Delsarte–Yudin bounds for 44 particles on the sphere S⁶ with the long-range repulsion −r

N = 44 classical particles lie on the unit sphere in ℝ⁷, and r is the chord between two. The energy E sums −r over all 946 pairs, and E₀ is its minimum.

Bounds are rounded outwards (lower ones down, upper ones up). Gaps come from the printed bounds.

With t = x·y = 1 − r²/2, a pair has f(t) = −(2 − 2t)^(1/2). The zonal polynomials of S⁶ are P₁ = t, P₂ = (7t² − 1)/6, P₃ = (3t³ − t)/2, P₄ = (33t⁴ − 18t² + 1)/16, P₅ = (143t⁵ − 110t³ + 15t)/48, … By the addition theorem, each structure factor S_k = 1 + (1/22) Σ_pairs P_k(t) is a sum of squares. For h = Σ c_k P_k,
E = 968 c₀ − 22 h(1) + Σ_pairs (f − h) + 22 Σ_(k≥1) c_k S_k,
so E₀ ≥ 968 c₀ − 22 h(1) if h ≤ f and c₁, c₂, … ≥ 0.

Where should h touch f? The uniform moments are ⟨t^j⟩ = 0, 1/7, 0, 1/21, 0, … If S₁ to S_m vanished, a particle's 43 partners would have Σ t^j = 44⟨t^j⟩ − 1 = −1, 37/7, −1, 23/21, −1, … up to j = m. Rule m, the Gauss or Radau quadrature for these sums, puts w partners at each root t of a polynomial. As f's derivatives are nonnegative, its Hermite interpolant there is an h ≤ f. Each has c_k ≥ 0, and proves E₀ ≥ 22 Σ w f. The last column is the rule's own 1 + Σ w P_(m+1)(t), which no real configuration can make negative. All entries are calculated from the unrounded t and w.
m | polynomial | t (w) | f(t) | lower bound | S_(m+1)
1 | 43t + 1 | −0.023 (43) | −1.431 | −1353.4 | −6.1
2 | (t + 1)(49t − 5) | −1 (4.89), 0.102 (38.11) | −2.000, −1.340 | −1338.73 | −5.8
3 | 42t² + 7t − 5 | −0.438 (17.86), 0.272 (25.14) | −1.696, −1.207 | −1333.969 | −0.62
4 | (t + 1)(45t² + 4t − 5) | −1 (0.52), −0.381 (19.14), 0.292 (23.34) | −2.000, −1.662, −1.190 | −1333.764 | 1.1
At m = 5, 27t³ + 63t² + 5t − 7 has a root outside (−1, 1). Rule 4 has S₆ = 2.9, S₇ = −0.013, S₈ = 0.78, S₉ = 0.72, S₁₀ = 1.8.

For an explicit h of degree 4, round the nodes to −1, −0.4, −0.4, 0.3, 0.3 (doubled where h is tangent). Calculated unrounded and shown to 6 decimals, f's divided differences are
order 0: −2, −1.67332, −1.67332, −1.183216, −1.183216
order 1: 0.544467, 0.597614, 0.700149, 0.845154
order 2: 0.08858, 0.146478, 0.207151
order 3: 0.044537, 0.086676
order 4: 0.032414
h = −2 + 0.544467(t + 1) + 0.08858(t + 1)(t + 0.4) + 0.044537(t + 1)(t + 0.4)² + 0.032414(t + 1)(t + 0.4)²(t − 0.3)
= −1.414532 + 0.707084t + 0.18236t² + 0.093159t³ + 0.032414t⁴
= −1.386937 + 0.738137 P₁ + 0.171464 P₂ + 0.062106 P₃ + 0.015716 P₄.
Here f − h = (t + 1)(t + 0.4)²(t − 0.3)² f⁽⁵⁾(ξ)/120 ≥ 0, h(1) = −0.399514 and E₀ ≥ −1333.77.

Rule 4 violates S₇ ≥ 0. Linear programs go further, with h ≤ f proved in interval arithmetic.
degree | k > 4 held at S_k ≈ 0 | nearest shells t (w) with w ≥ 0.01, uncertified | lower bound | next S_k ≤ −0.002 (k ≤ 18) | seconds
7 | 7 | −0.998 (0.53), −0.38 (19.14), 0.292 (23.33) | −1333.764 | – | 0.04

The best of 1000 numerical descents has, numerically, 15 kinds of site, with t from −0.834 to 0.448. Its verified energy gives −1333.764 ≤ E₀ ≤ −1333.646. Random positions average −1310.48, so the correlation energy (the amount that the upper bound saves) is 23.17. Relative to the correlation energy, the gap is 85% at degree 1, 22% at 2, 1.4% at 3, 0.51% at 4 and 0.51% at 7.

Of the remaining gap of 0.118, Σ (f − h) supplies 76.6% (all shares are uncertified, and from unrounded values). Here the trial's pairs are assigned to the relaxed optimum's nearest shell in t:
r | partners, relaxed | partners, trial | share of gap
1.190 | 23.3 | 23.36 | 48.4%
1.662 | 19.1 | 19 | 25.9%
1.999 | 0.53 | 0.64 | 2.3%
The S_k supply 23.4%. Forbidding P_k at degree 7 adds the last column to the relative gap. A 0 means zero within the solvers' tolerance.
k | c_k | relaxed S_k | trial S_k | share of gap | loss
1 | 0.738 | 0 | 1.2×10⁻⁹ | under 0.1% | 1400%
2 | 0.171 | 0 | 8.4×10⁻⁵ | 0.3% | 81%
3 | 0.0615 | 0 | 0.0012 | 1.4% | 18%
4 | 0.0159 | 0 | 0.032 | 9.5% | 0.88%
5 | 0 | 1.1 | 1.7 | 0% | 0
6 | 0 | 2.9 | 1.6 | 0% | 0
7 | 0.000799 | 0 | 0.81 | 12.2% | 0.00098%

No slack term can exceed the gap, so a ground state has every r ≥ 0.38 (by interval bounds on the last f − h; the trial's least is 1.051) and S₁ ≤ 0.118/(22c₁) ≤ 0.0073, or |Σx| ≤ 0.57.